The ground-state spin of Mn₈ as an 8-site fragment of the face-centred cubic lattice

All 8 sites are Mn²⁺ (s = 5/2). H = Σ J Sᵢ·Sⱼ over 14 bonds (model values, cm⁻¹):
J = 2 on 1–2, 1–3, 1–4, 2–3, 2–5, 3–4, 3–5, 3–6, 4–5, 4–6, 5–6, 6–7, 6–8, 7–8
Without diagonalizing, which total spin from 0 to 20 has the least energy E(S)? M is the total Sᶻ.

Bounds are rounded outwards (lower ones down, upper ones up). Differences and the percentage come from the printed bounds.

Lieb–Mattis fails on the loop 1–2–3–1, with its 3 antiferromagnetic bonds. A best collinear state turns 2, 4, 6 down and frustrates 1–3, 3–5, 4–6, 7–8, for an energy −175 + 2×50 = −75 and |M| = 5. Others tie with it at |M| = 0.

S(A) sums the spins on the sites A, and a ⊗ b → c gives the sizes of two spins and of their sum. In a coupled state Sᵢ acts as gᵢS(A) (projection theorem), with g = 1 at first. Joining A to B adds the energy K times the product S(A)·S(B), where K = Σ J gᵢgⱼ over the bonds between them:
  Align S(2,4) to 5: g = 1/2.
  S₇ with S₈, 5/2 ⊗ 5/2 → 2: product (6 − 8.75 − 8.75)/2 = −5.75, K = 2, energy −11.5; g scales by 1/2 and 1/2.
  S(2,4) with S₅, 5 ⊗ 5/2 → 5/2: product (8.75 − 30 − 8.75)/2 = −15, K = 2×2×(1/2) = 2, energy −30; g scales by (30 − 15)/8.75 = 12/7 and −5/7.
  S₁ with S(2,4,5), 5/2 ⊗ 5/2 → 1: product (2 − 8.75 − 8.75)/2 = −7.75, K = 2×2×(6/7) = 24/7, energy −186/7; g scales by 1/2 and 1/2.
  S₃ with S(7,8), 5/2 ⊗ 2 → 9/2: product (24.75 − 8.75 − 6)/2 = 5, K = 0, energy 0; g scales by (8.75 + 5)/24.75 = 5/9 and 4/9.
  S(3,7,8) with S₆, 9/2 ⊗ 5/2 → 2: product (6 − 24.75 − 8.75)/2 = −13.75, K = 2×(5/9) + 2×2×(2/9) = 2, energy −27.5; g scales by (24.75 − 13.75)/6 = 11/6 and −5/6.
  S(1,2,4,5) with S(3,6,7,8), 1 ⊗ 2 → 1: product (2 − 2 − 6)/2 = −3, K = 2×(1/2)×(55/54) + 2×2×(3/7)×(55/54) + 2×(−5/6)×(3/7) + 2×(−5/14)×(55/54) + 2×(−5/6)×(−5/14) = 725/378, energy −725/126.
So min E ≤ −11.5 − 30 − 186/7 − 27.5 − 725/126 < −101.32, with S = 1. A matrix-product state certifies E(1) ≤ −104.07. Any sector with a lower bound above that is out.

Split H − 6M into solvable pieces, whose minima add up to a lower bound. M′ is a piece's own M:
  2 S₁·S₄ − 3M′ is least at 5/2 ⊗ 5/2 → 1: 2×(−7.75) − 3×1 = −18.5; likewise S₂·S₅
  S(1,2,3)² − 3M′ is least at spin 1/2: 0.75 − 3×(1/2) = −0.75
  S(6,7,8)² − 5M′ is least at spin 3/2: 3.75 − 5×(3/2) = −3.75
  S(3,4,5,6)² − 3M′ is least at spin 1: 2 − 3×1 = −1
The pieces' fields total 2×3 = 6 on 1…5; 5 + 3 = 8 on 6; 5 on 7, 8. The field missing or in excess on single spins costs at most 2×(5/2) + 2×1×(5/2) = 10. Subtract the squares' s(s+1) terms, 87.5. The sum is −2×18.5 − 0.75 − 3.75 − 1 − 10 − 87.5 = −140, so at M = S, E(S) ≥ −140 + 6S. That reaches −104.07 at S ≈ 5.99, and excludes S ≥ 6.

A moment bound minimizes ⟨H⟩ requiring only ⟨O†O⟩ ≥ 0 for spin polynomials O of a given degree (at degree 3, scalars and vectors on connected sites), and that S² acts as S(S+1) in the moments used. Optimality adds two facts about a sector's lowest state: ⟨[H, Sᵢ·Sⱼ×Sₖ]⟩ = 0, and ⟨[O, [H, O]]⟩ ≥ 0 for O = Σ c Sᵢ·Sⱼ. Certified bounds on E(S) (costs are for S = 1), with a dash where one wasn't run:
S | multiplets | degree 1 (14 moments, <0.1 s) ≥ | degree 2 (168, <0.1 s) ≥ | + optimality (168, 0.2 s) ≥ | + degree 3 (826, 0.8 s) ≥ | trial ≤
0 | 2666 | −119.06 | −104.89 | −104.73 | −104.15 | −103.79
1 | 7700 | −120.24 | −104.97 | −104.79 | −104.17 | −104.07
2 | 11,900 | −119.81 | −103.97 | −103.76 | −103.12 | −102.92
3 | 14,875 | −118.34 | −101.91 | – | – | –
4 | 16,429 | −115.84 | −98.73 | – | – | –
5 | 16,576 | −112.32 | −94.47 | – | – | –
The spins not listed are already excluded.

Degree 1 removes none; degree 2 removes S = 2 to 5; optimality removes none; degree 3 removes none. E(1) is enclosed to 0.1 cm⁻¹ (0.096% of 104.07). The bounds don't decide between S = 0 and 1. The trial energy for S = 0 is 0.28 cm⁻¹ above that for 1, and E(0) is enclosed to 0.36.

Uncertified mean ⟨Sᶻᵢ⟩ at M = S = 1 in the last relaxation (trial state in brackets): −0.40 (−0.38) on {1,2}, 1.33 (1.37) on {3}, 0.14 (0.16) on {4,5}, −1.24 (−1.24) on {6}, 0.71 (0.66) on {7,8}. Over all sites they add up to M, apart from rounding.